A Delsarte–Yudin test of an eigenspace embedding of the McLaughlin graph as a ground state of 1/r⁴ on S²¹

N = 275 classical particles lie on the unit sphere in ℝ²², and r is the chord between two. The energy E sums 1/r⁴ over all 37675 pairs, and E₀ is its minimum. The candidate is the vertices of the McLaughlin graph, which is distance-regular with intersection array {112, 81; 1, 56}, projected on the eigenspace −28 of its adjacency matrix and normalized.

The bounds from lower degrees are rounded down.

A vertex has 112, 162 others at graph distances 1, 2. The eigenvalue equation for the inner products t_i at distance i reads 112t₁ = −28, 1 + 30t₁ + 81t₂ = −28t₁, so they are −1/4, 1/6. Their squares sum to 25/2 over all vertices, which confirms the dimension 275/(25/2) = 22.

With t = x·y = 1 − r²/2, a pair has f(t) = 1/(2 − 2t)². The zonal polynomials of S²¹ are P₁ = t, P₂ = (22t² − 1)/21, P₃ = (8t³ − t)/7, P₄ = (208t⁴ − 48t² + 1)/161, P₅ = (728t⁵ − 260t³ + 15t)/483, … Decimals are calculated from unrounded values, and then rounded.
t | partners n | f | P₂ | P₃ | P₄ | P₅
−1/4 | 112 | 4/25 | 1/56 | 1/56 | −19/2576 | −17/20608
1/6 | 162 | 9/25 | −1/54 | −1/54 | −2/1863 | 193/67068
So E/N = ½ Σ n f = 953/25. The candidate's structure factors S_k = 1 + Σ n P_k are S₁ = 0, S₂ = 0, S₃ = 0, S₄ = 0, S₅ = 2275/1656, so it's a 4-design. Any configuration's S_k are sums of squares, and for h = Σ c_k P_k,
2E/N = 275c₀ − h(1) + Σ n (f − h) + Σ_(k≥1) c_k S_k.
A bound needs h ≤ f and c₁, c₂, … ≥ 0.

Equality needs h to touch f at each of the candidate's values of t, tangentially. That takes degree 3, which the design's strength covers. The divided differences of f at −1/4, −1/4, 1/6, 1/6 are
order 0: 4/25, 4/25, 9/25, 9/25
order 1: 32/125, 12/25, 108/125
order 2: 336/625, 576/625
order 3: 576/625
Newton's products expand as
t + 1/4 = 1/4 + P₁
(t + 1/4)² = 19/176 + (1/2) P₁ + (21/22) P₂
(t + 1/4)²(t − 1/6) = 5/1056 + (5/48) P₁ + (7/22) P₂ + (7/8) P₃
So h = 179/625 + (388/625) P₁ + (504/625) P₂ + (504/625) P₃. The slack f − h = (144/625)(t + 1/4)²(t − 1/6)²(5 − 4t)/(1 − t)² is nonnegative on [−1, 1).

Hence E₀/N ≥ (275c₀ − h(1))/2 = (275 × 179/625 − 63/25)/2. Both slack sums vanish exactly on the candidate, so it is a ground state, and E₀/N = 38.12000 exactly. Newton's products have no negative coefficient on P₁, P₂, …, so the proof works for every f with nonnegative derivatives: the candidate is universally optimal in Cohn and Kumar's sense.

Lower degrees give 34.0 (degree 1, contacts at −0.004) and 35.8 (degree 2, contacts at −1, 0.038).